The best shape of cluster for the spinless model with two repulsions on the face-centred cubic lattice at n = 1/2

Spinless fermions move on an infinite three-dimensional lattice. The bond vectors, in the lattice basis, are of two types:
  α: (1,0,0), (0,1,0), (0,0,1), (1,0,−1), (1,−1,0), (0,1,−1), with t = 1, V = 1
  β (farther pairs): (1,1,−1), (1,−1,1), (1,−1,−1), with t = 0, V = 0.5
Each site has 18 bonds.

  H = Σ_bonds [−t T_ij + V q_i q_j],

with T_ij = c†_i c_j + h.c. and q_i = n_i − ½. There are n = 1/2 fermions per site, and e is the ground-state energy per site.

Which of these clusters of nine sites gives the highest lower bound on e? Sites are named by position, so 100 is the site at (1,0,0).
  (a) 001 002 003 010 011 012 110 111 211
  (b) 003 004 012 021 022 102 111 112 210
  (c) 010 011 012 020 021 110 120 200 201
  (d) 011 012 020 021 111 201 202 210 211
  (e) 021 022 023 111 112 113 121 202 230
  (f) 002 003 010 011 020 021 101 102 110
  (g) 001 002 003 011 012 101 102 110 111
  (h) 001 002 010 011 012 100 101 110 111
  (i) 010 011 012 020 021 101 110 111 120

Bounds are rounded outwards (lower ones down, upper ones up), and a tiny safety margin can shift even round values. Gaps come from the printed numbers.

Averaging a ground state over the lattice's symmetries keeps its energy and gives equivalent terms equal means. So if a cluster operator h has the same total coefficient, for each type of term, as one cell of H − μ Σ q_i, then e = ⟨h⟩, which is at least the lowest level λ of h over all sectors of particle number. Each bound has its own best μ, and a cluster's means refer to a mixture of the lowest states of h with the right density. A cell has six α bonds and three β bonds, so with the sites numbered as listed, equal weights are:
cluster | bonds | shape | weight of a bond (α, β) | of a site
(a) | α 12 14 15 23 25 26 36 45 47 56 57 58 68 78 89, β 17 28 | eleven triangles, one dangling site | 2/5, 3/2 | 1/9
(b) | α 12 13 16 34 35 36 37 38 45 47 58 67 68 78 79, β 18 48 57 | 16 triangles, two dangling sites | 2/5, 1 | 1/9
(c) | α 12 14 16 23 24 25 26 35 45 46 47 57 67 68 89, β 27 56 69 | 15 triangles | 2/5, 1 | 1/9
(d) | α 12 13 14 15 24 25 34 45 56 58 59 67 68 69 79 89, β 35 57 | 14 triangles | 3/8, 3/2 | 1/9
(e) | α 12 14 17 23 25 27 36 45 47 56 57 58, β 15 24 26 35 48 68 79 | 16 triangles, one dangling site | 1/2, 3/7 | 1/9
(f) | α 12 14 17 18 28 34 35 39 45 46 47 49 56 59 78 79, β 37 48 69 | 15 triangles | 3/8, 1 | 1/9
(g) | α 12 14 16 23 24 25 26 27 35 37 45 46 48 49 57 59 67 68 69 79 89, β 18 29 47 56 | 31 triangles | 2/7, 3/4 | 1/9
(h) | α 12 13 14 16 17 24 25 27 34 36 38 45 47 48 49 59 67 68 78 79 89, β 18 29 37 46 57 | 34 triangles | 2/7, 3/5 | 1/9
(i) | α 12 14 17 23 24 25 26 27 28 35 38 45 47 49 58 59 67 68 78 79 89, β 16 29 36 48 57 | 33 triangles | 2/7, 3/5 | 1/9

Upper bounds come from trial states. Uncorrelated sites, filled at random, have energy 0. A Hartree–Fock state with about equal densities on all sites gives e ≤ −1.3836. Separate rods holding 4/9 of the bonds, in matrix-product states of bond dimension 50, give e ≤ −1.0811. A gap is the distance from a lower bound to −1.3836, relative to the energy 1.3836 gained over the uncorrelated sites.

Each bound is at its best μ. N lists the particle numbers in one optimal mixture, with uncertified probabilities.
cluster | equal weights | optimized weights | gap | N | seconds
(a) | −3.0119 | −2.7138 | 96% | 4 (0.50), 5 (0.50) | 0.7
(b) | −2.9459 | −2.3478 | 70% | 4 (0.50), 5 (0.50) | 1
(c) | −3.0184 | −2.3596 | 71% | 4 (0.50), 5 (0.50) | 1
(d) | −2.7310 | −2.3536 | 70% | 3 (0.14), 4 (0.41), 5 (0.26), 6 (0.19) | 0.2
(e) | −3.1864 | −2.5694 | 86% | 3 (0.20), 4 (0.16), 5 (0.58), 6 (0.06) | 1
(f) | −2.8347 | −2.4002 | 73% | 4 (0.57), 5 (0.36), 6 (0.07) | 0.6
(g) | −2.4264 | −2.1947 | 59% | 4 (0.50), 5 (0.50) | 0.6
(h) | −2.3995 | −2.1972 | 59% | 4 (0.50), 5 (0.50) | 0.6
(i) | −2.4496 | −2.2207 | 61% | 4 (0.494), 5 (0.503), others (0.003) | 0.4

Cluster (g) is best after optimization, while with equal weights (h) is best. More bonds do not settle it: (h) has 26, against 25 in (g). Reweighting helps (c) most, by 0.6588.

The weights of (a), at μ = 2.74, round to
  h = −0.43 T_12 − 0.34 T_14 − 0.41 T_15 − 0.35 T_23 − 0.69 T_25 − 0.44 T_26 − 0.35 T_36 − 0.47 T_45 − 0.21 T_47 − 0.68 T_56 − 0.46 T_57 − 0.38 T_58 − 0.31 T_68 − 0.41 T_78 − 0.07 T_89 + 0.21 q_1 q_2 + 0.19 q_1 q_4 + 0.8 q_1 q_5 + 0.1 q_2 q_3 + 0.95 q_2 q_5 + 0.49 q_2 q_6 + 0.53 q_4 q_5 + 0.05 q_4 q_7 + 0.73 q_5 q_6 + 0.69 q_5 q_7 + 0.85 q_5 q_8 + 0.34 q_6 q_8 + 0.13 q_7 q_8 − 0.06 q_8 q_9 + 0.59 q_1 q_7 + 0.91 q_2 q_8 − 0.27 q_1 − 0.49 q_2 − 0.09 q_3 − 0.17 q_4 − 0.89 q_5 − 0.41 q_6 − 0.17 q_7 − 0.26 q_8 + 0.01 q_9.
With 0, 1, 2, … fermions the lowest levels are about 3.24, −0.79, −1.96, −2.680, −2.718, −2.713, −2.690, −2.41, −1.66, 0.50. The proved minimum gives e ≥ −2.7177. A separate certificate, not shown, has less rounded coefficients, and its own minimum over all particle numbers gives −2.7138.

The weights of (h), at μ = 0.45, round to
  h = −0.11(T_12 + T_89)/2 − 0.48(T_13 + T_38)/2 − 0.92(T_14 + T_48)/2 − 0.45(T_16 + T_68)/2 − 0.95(T_17 + T_78)/2 − 0.7(T_24 + T_49)/2 − 0.33(T_25 + T_59)/2 − 0.67(T_27 + T_79)/2 − 0.2 T_34 − 0.17 T_36 − 0.22 T_45 − 0.55 T_47 − 0.25 T_67 + 0.45(q_1 q_2 + q_8 q_9)/2 + 0.15(q_1 q_3 + q_3 q_8)/2 + 1.08(q_1 q_4 + q_4 q_8)/2 + 0.25(q_1 q_6 + q_6 q_8)/2 + 0.74(q_1 q_7 + q_7 q_8)/2 + (q_2 q_4 + q_4 q_9)/2 + 0.33(q_2 q_5 + q_5 q_9)/2 + 0.61(q_2 q_7 + q_7 q_9)/2 + 0.41 q_3 q_4 − 0.01 q_3 q_6 + 0.09 q_4 q_5 + 0.76 q_4 q_7 + 0.14 q_6 q_7 + 0.39 q_1 q_8 + 0.23 q_2 q_9 + 0.21 q_3 q_7 + 0.52 q_4 q_6 + 0.15 q_5 q_7 + 0.01(q_1 + q_8)/2 + 0.02(q_2 + q_9)/2 + 0.1 q_3 − 0.37 q_4 − 0.04 q_6 − 0.17 q_7.
The levels are about 2.10, −1.09, −1.89, −2.157, −2.199, −2.201, −2.14, −1.70, −0.45, 1.65. The proved minimum gives e ≥ −2.2009. A separate certificate with less rounded coefficients gives −2.1972.

For (g), at μ = 0.96, h is the sum over rows of the coefficient times the average of the operators.
operators | equal share | mean at equal shares (uncertified) | optimized coefficient, rounded
T_ij on α bonds, total −6:
  T_12 | 1/21 | 0.55 | 0.02
  T_14, T_16 | 2/21 | 0.43 | −0.3
  T_23 | 1/21 | 0.51 | −0.24
  T_24, T_26 | 2/21 | 0.25 | −0.74
  T_25, T_27 | 2/21 | 0.21 | −0.85
  T_35, T_37 | 2/21 | 0.41 | −0.53
  T_45, T_67 | 2/21 | 0.50 | −0.52
  T_46 | 1/21 | 0.03 | −0.41
  T_48, T_68 | 2/21 | 0.39 | −0.56
  T_49, T_69 | 2/21 | 0.28 | −0.84
  T_57 | 1/21 | 0.10 | −0.41
  T_59, T_79 | 2/21 | 0.40 | −0.49
  T_89 | 1/21 | 0.41 | −0.13
q_i q_j on α bonds, total 6:
  q_1 q_2 | 1/21 | −0.09 | 0.06
  q_1 q_4, q_1 q_6 | 2/21 | −0.06 | 0.34
  q_2 q_3 | 1/21 | −0.07 | 0.08
  q_2 q_4, q_2 q_6 | 2/21 | −0.02 | 0.82
  q_2 q_5, q_2 q_7 | 2/21 | −0.01 | 0.49
  q_3 q_5, q_3 q_7 | 2/21 | −0.07 | 0.08
  q_4 q_5, q_6 q_7 | 2/21 | −0.07 | 1.02
  q_4 q_6 | 1/21 | 0.01 | 0.72
  q_4 q_8, q_6 q_8 | 2/21 | −0.05 | 0.29
  q_4 q_9, q_6 q_9 | 2/21 | −0.02 | 0.93
  q_5 q_7 | 1/21 | 0.01 | 0.37
  q_5 q_9, q_7 q_9 | 2/21 | −0.05 | 0.67
  q_8 q_9 | 1/21 | −0.06 | 0.13
q_i q_j on β bonds, total 1.5:
  q_1 q_8 | 1/4 | −0.03 | 0.06
  q_2 q_9 | 1/4 | −0.03 | 0.38
  q_4 q_7, q_5 q_6 | 1/2 | −0.07 | 1.06
q_i, total −0.96:
  q_1 | 1/9 | 0.01 | 0.03
  q_2 | 1/9 | −0.09 | −0.18
  q_3 | 1/9 | −0.06 | −0.16
  q_4, q_6 | 2/9 | −0.01 | −0.28
  q_5, q_7 | 2/9 | 0.07 | −0.26
  q_8 | 1/9 | 0.03 | −0.07
  q_9 | 1/9 | −0.02 | −0.04
The levels are about 2.35, −0.48, −1.78, −2.156, −2.198, −2.197, −2.11, −1.77, −0.47, 1.39. The proved minimum gives e ≥ −2.1983. A separate certificate with less rounded coefficients gives −2.1947. Equal weights let ⟨T_12⟩ exceed ⟨T_46⟩ by 0.52, and the optimum brings both to about 0.32.

The gap 0.8111 of (g) splits among the terms of H by the difference of their uncertified means:
term | coefficient per site | mean in the bound | in the best trial state | part of the gap
T_ij on α bonds | −6 | 0.3198 | 0.2177 | 0.613
q_i q_j on α bonds | 6 | −0.0368 | −0.0118 | 0.150
q_i q_j on β bonds | 1.5 | −0.0366 | −0.0044 | 0.048

Two shapes can share H, each adding its own λ. Pairing (g) with (h) gives −2.1946, and pairing it with (a), (b), (c), (d), (e), (f) or (i) gains nothing at this precision.

Result: −2.1946 ≤ e ≤ −1.3836, a gap of 59%. The lower bound comes from pairing (g) with (h), by a separate certificate that is not shown.

With V set to zero, the optimized bounds become (a) −2.3909, (b) −2.0001, (c) −2.0001, (d) −2.0001, (e) −2.1962, (f) −2.0001, (g) −1.9321, (h) −1.9503 and (i) −2.0001, so the lead is unchanged.